Relaxation rate of a birth–death process with cooperatively repressed production

A count n = 0, 1, 2, … rises by one at rate b(n) = 100/(n² + 4) (cooperatively repressed production) and falls by one at rate d(n) = 0.1n(n − 1) + 10n/(n² + 16) (pairwise competition + substrate-inhibited removal). Bound the generator's gap Δ, with no cut-off on n.

Bounds are rounded outwards (lower ones down, upper ones up), and the constant B in Hardy's inequality is rounded up. Percentages come from the printed bounds.

For any observable f, the differences f(n+1) − f(n) decay under a tridiagonal matrix whose row n is −d(n), a(n) = b(n) + d(n+1), −b(n+1). Constants drop out, so its lowest level is Δ. A positive trial vector with successive ratios v(n) gives Chen's Barta-type bound Δ ≥ inf κ(n), κ = a(n) − d(n)/v(n−1) − b(n+1)v(n).
With v = 1, κ = (n⁹ + 4n⁸ + 46n⁷ + 74n⁶ + 1519n⁵ + 3886n⁴ + 38114n³ + 57116n² + 298840n + 152000)/[5(n² + 16)(n² + 2n + 5)(n² + 4)(n² + 2n + 17)], and runs 95/17, 8.112, 5.408, 3.342, 2.321, 1.883, 1.736, 1.739, 1.822, …. Its least value is at n = 6, so Δ ≥ 1.73.
With v = 7/6, κ runs 115/51, 6.112, 4.297, 2.766, 2.097, 1.926, 2.015, 2.248, …. Its least value is at n = 5, so Δ ≥ 1.92.

From π(n+1)/π(n) = b(n)/d(n+1), the equilibrium π runs 0.000013, 0.00055, 0.0091, 0.063, 0.199, 0.309, 0.256, 0.121, 0.035, 0.0063, …, with median 5. Hardy's inequality gives Δ ≥ 1/(4B), where B is the largest product of a tail's probability and the resistance Σ1/(πb) between it and the median. From the unrounded π, the largest on each side are 0.27178 × 1.0061 for n ≤ 4 and 0.16322 × 2.5001 for n ≥ 7. So Δ ≥ 1/(4 × 0.409) ≥ 0.611.

To force κ ≥ x, take p(n) = b(n+1)v(n) from the pivots p(n) = a(n) − x − b(n)d(n)/p(n−1). Long values of b, d and a are shown to five digits, but used unrounded:
n | b | d | a | p at x = 2.12, rounded down | at 2.13, up
0 | 25 | 0 | 435/17 | 23.46 | 23.46
1 | 20 | 10/17 | 21.2 | 18.57 | 18.57
2 | 12.5 | 1.2 | 14.3 | 11.37 | 11.37
3 | 100/13 | 1.8 | 2637/260 | 6.804 | 6.795
4 | 5 | 2.45 | 337/41 | 4.299 | 4.287
5 | 100/29 | 132/41 | 2866/377 | 2.899 | 2.883
6 | 2.5 | 54/13 | 1011/130 | 2.074 | 2.045
7 | 100/53 | 343/65 | 2249/265 | 1.566 | 1.489
8 | 25/17 | 6.6 | 9.5984 | 1.28 | 0.9501
9 | 20/17 | 3942/485 | 5442/493 | 1.448 | −1.155
10 | 25/26 | 286/29 | 12.764 | – | –
As p(9) ≥ (3/2)b(10), continue with v = 3/2. Then κ(10 + j) − 2.12 is at least a ratio of polynomials with no negative coefficient, so Δ ≥ 2.12. The pivot −1.155 shows that a finite block has a level at or below 2.13, so Δ ≤ 2.13.

The same two tests, with x optimized:
pivots kept | tail v | Δ ≥ | Δ ≤ | width over the best upper bound | seconds
2 | 8/7 | 1.92 | 19.4 | 823% | 0.6
3 | 8/7 | 1.92 | 12.5 | 498% | 0.6
5 | 8/7 | 1.92 | 4.87 | 139% | 0.6
7 | 9/8 | 2.105 | 2.59 | 23% | 0.6
9 | 21/20 | 2.12184 | 2.151 | 1.4% | 0.5
10 | 51/50 | 2.12270 | 2.1264 | 0.17% | 0.5
12 | 1 | 2.12278 | 2.12280 | <0.001% | 0.5

So 2.12278 ≤ Δ ≤ 2.12280, a width of under 0.001% of the upper bound. Hardy reaches 29% of that bound, and v = 7/6 reaches 90%. The test function n has ⟨b⟩/Var n ≈ 3.60/1.64, about 1.03 times that bound (uncertified).